Slowest relaxation of collisions that conserve two charges

N particles react by
A + C ⇌ 2B, k = 9 forward, 1 back
A + E ⇌ B + D, k = 1 forward, 1 back
B + E ⇌ C + D, k = 1 forward, 9 back
at rates k·nn′/N, or k·n(n − 1)/N for like reactants. Bound the master equation's least nonzero decay rate Δ, over all compositions, as N → ∞.

All bounds are rounded outwards (lower ones down, upper ones up). The percentage width comes from the printed bounds.

Write dp/dt = −Hp/N. Detailed balance holds at A:B:C:D:E = 1:3:1:1:3, so H is similar to a sum of positive terms hᵢⱼ, one for each pair of particles. It conserves n(B) + 2n(C) − n(D) and n(B) + 2n(C) + n(E). Two particles: H = [[9,−2], [−9,2]] on AC,BB; H = [[1,−1], [−1,1]] on AE,BD; H = [[1,−9], [−1,9]] on BE,CD; and H = 0 on any other pair. So a pair term has norm 11.

Upper bounds. The fractions obey a′ = −9ac − ae + b² + bd, b′ = 18ac + ae − 2b² − bd − be + 9cd, c′ = −9ac + b² + be − 9cd, d′ = ae − bd + be − 9cd, e′ = −ae + bd − be + 9cd. Near an equilibrium, linear observables are eigenfunctions up to an error of order 1/√N, so each nonzero eigenvalue x of the linearized dynamics is at least Δ. Among the species present, its matrix is minus the Jacobian. For absent species it is instead minus the rate matrix of one such particle in that background, which counts as lost when a reaction leaves two of them. A search for equilibria with low x gave these examples. By composition A:B:C:D:E,
1:0:0:0:0 has [[0,0,0,0,0], [0,0,0,0,0], [0,0,9,0,0], [0,0,0,0,0], [0,0,0,0,1]], x³(x − 1)(x − 9) = 0, so Δ ≤ 1.
0:0:0:1:0 has [[0,0,0,0,0], [0,1,0,0,0], [0,0,9,0,0], [0,0,0,0,0], [0,0,0,0,0]], x³(x − 1)(x − 9) = 0, so Δ ≤ 1.
0:0:0:0:1 has [[1,0,0,0,0], [0,1,0,0,0], [0,0,0,0,0], [0,0,0,0,0], [0,0,0,0,0]], x³(x − 1)² = 0, so Δ ≤ 1.
1:0:0:1:0 has [[0,0,0,0,0], [0,1,0,0,−1], [0,0,18,0,0], [0,0,0,0,0], [0,−1,0,0,1]]/2, x³(x − 1)(x − 9) = 0, so Δ ≤ 1.
0:0:0:1:9 has [[9,−1,0,0,0], [−9,10,−9,0,0], [0,−9,9,0,0], [0,0,0,0,0], [0,0,0,0,0]]/10, x³(10x − 9)(10x − 19) = 0, so Δ ≤ 9/10.
324:54:1:1944:324 has [[333,−2052,2916,−54,324], [−342,2484,−23328,45,−270], [9,−432,20412,9,−54], [−324,1620,17496,63,−378], [324,−1620,−17496,−63,378]]/2647, x³(7006609x² − 62654490x + 56031021) = 0, so Δ ≤ 1.008.

Lower bounds. H² sums products of pair terms that coincide (≥ 0), share one particle (T) or are disjoint (R ≥ 0). If T + tR ≥ κH for n particles and some fixed t, averaging over the n-subsets of N particles gives T + tR(n − 3)/(N − 3) ≥ κH(N − 2)/(n − 2). For large N the left side is at most H², so Δ ≥ κ/(n − 2). For n = 3, κ is the least generalized eigenvalue away from the zero mode. On the classes of connected states on which H acts, leaving out repeated spectra:
AAC,ABB: H = [[18,−2], [−18,2]], T = [[162,−18], [−162,18]], κ = 9
AAE,ABD: H = [[2,−1], [−2,1]], T = [[2,−1], [−2,1]], κ = 1
ABC,BBB: H = [[9,−6], [−9,6]], T = [[36,−24], [−36,24]], κ = 4
ABE,ACD,BBD: H = [[2,−9,−2], [−1,18,−2], [−1,−9,4]], T = [[3,−72,10], [−8,162,−20], [5,−90,10]], 3κ² − 26κ − 10 = 0, κ = (13 − √199)/3
ACE,BBE,BCD: H = [[10,−2,−1], [−9,4,−9], [−1,−2,10]], T = [[18,−4,0], [−18,10,−27], [0,−6,27]], 11κ² − 50κ + 54 = 0, κ = (25 − √31)/11
AEE,BDE,CDD: H = [[2,−1,0], [−2,2,−18], [0,−1,18]], T = [[2,−2,18], [−4,12,−180], [2,−10,162]], κ² − 10κ + 8 = 0, κ = 5 − √17
That proves nothing.
For n = 4, t = 1, κ is the least generalized eigenvalue away from the zero mode. On the worst classes of connected states on which H acts, leaving out repeated spectra:
AAAE,AABD: H = [[3,−1], [−3,1]], T + R = [[6,−2], [−6,2]], κ = 2
AABE,AACD,ABBD: H = [[3,−9,−2], [−1,27,−2], [−2,−18,4]], T + R = [[8,−144,8], [−16,486,−38], [8,−342,30]], 4κ² − 77κ + 88 = 0, κ = (77 − √4521)/8
AACC,ABBC,BBBB: H = [[36,−2,0], [−36,11,−12], [0,−9,12]], T + R = [[972,−72,24], [−1296,180,−144], [324,−108,120]], (κ − 9)(κ − 28) = 0, κ = 9
AACE,ABBE,ABCD,BBBD: H = [[20,−2,−1,0], [−18,5,−9,−3], [−2,−2,19,−6], [0,−1,−9,9]], T + R = [[236,−26,−19,12], [−234,38,−81,18], [−38,−18,244,−96], [36,6,−144,66]], 43κ³ − 1142κ² + 8285κ − 9562 = 0, κ = 1.416
AAEE,ABDE,ACDD,BBDD: H = [[4,−1,0,0], [−4,3,−18,−4], [0,−1,27,−2], [0,−1,−9,6]], T + R = [[12,−5,18,4], [−20,21,−324,8], [4,−18,486,−40], [4,2,−180,28]], (2κ − 3)(κ² − 22κ + 71) = 0, κ = 3/2
ABCE,ACCD,BBBE,BBCD: H = [[11,−18,−6,−2], [−1,36,0,−2], [−9,0,9,−9], [−1,−18,−3,13]], T + R = [[84,−630,−48,46], [−35,972,12,−74], [−72,324,66,−90], [23,−666,−30,118]], 27κ³ − 1062κ² + 9605κ − 24746 = 0, κ = 4.903
ABEE,ACDE,BBDE,BCDD: H = [[4,−9,−2,0], [−2,19,−2,−2], [−2,−9,6,−18], [0,−1,−2,20]], T + R = [[14,−99,2,54], [−22,208,−20,−38], [2,−90,48,−270], [6,−19,−30,254]], 8κ³ − 199κ² + 1315κ − 1070 = 0, κ = 0.9432
ACEE,BBEE,BCDE,CCDD: H = [[11,−2,−1,0], [−9,6,−9,0], [−2,−4,11,−36], [0,0,−1,36]], T + R = [[38,−8,−2,36], [−36,28,−54,324], [−4,−24,93,−1332], [2,4,−37,972]], 6κ³ − 211κ² + 1360κ − 2405 = 0, κ = 3.295
ADEE,BDDE,CDDD: H = [[2,−2,0], [−2,3,−27], [0,−1,27]], T + R = [[4,−6,54], [−6,26,−540], [2,−20,486]], κ² − 20κ + 34 = 0, κ = 10 − √66
AEEE,BDEE,CDDE: H = [[3,−1,0], [−3,3,−18], [0,−2,18]], T + R = [[6,−4,18], [−12,26,−198], [6,−22,180]], κ² − 12κ + 18 = 0, κ = 6 − 3√2
BCEE,CCDE: H = [[2,−18], [−2,18]], T + R = [[20,−180], [−20,180]], κ = 10
So Δ ≥ 0.471.

Lower bounds on Δ as n grows. Knabe's version uses only the n-particle gap ε and the pair term's norm, and the other columns are κ/(n − 2):
n | largest matrix | gap ε of H ≥ | Knabe (ε − 11)/(n − 2) | t = 0 | t = 1 | t = 100 | seconds
3 | 3 | 2.937 | none | fails (≈ −0.37) | fails (≈ −0.37) | fails (≈ −0.37) | 0.02
4 | 4 | 3.875 | none | 0.351 | 0.471 | 0.610 | 0.07
5 | 6 | 4.814 | none | 0.585 | 0.742 | 0.858 | 0.2
7 | 9 | 6.671 | none | 0.764 | 0.883 | 0.883 | 0.3
10 | 16 | 9.43 | none | 0.856 | 0.887 | 0.887 | 0.8
15 | 31 | 14 | 3/13 | 0.880 | 0.8934 | 0.8934 | 3

So 0.8934 ≤ Δ ≤ 9/10, a width of 0.73% of the upper bound. A worst state (uncertified) at n = 15, t = 100 has mean composition 6:≈0:1:1:92%, against 0:0:0:10:90% for the best equilibrium above.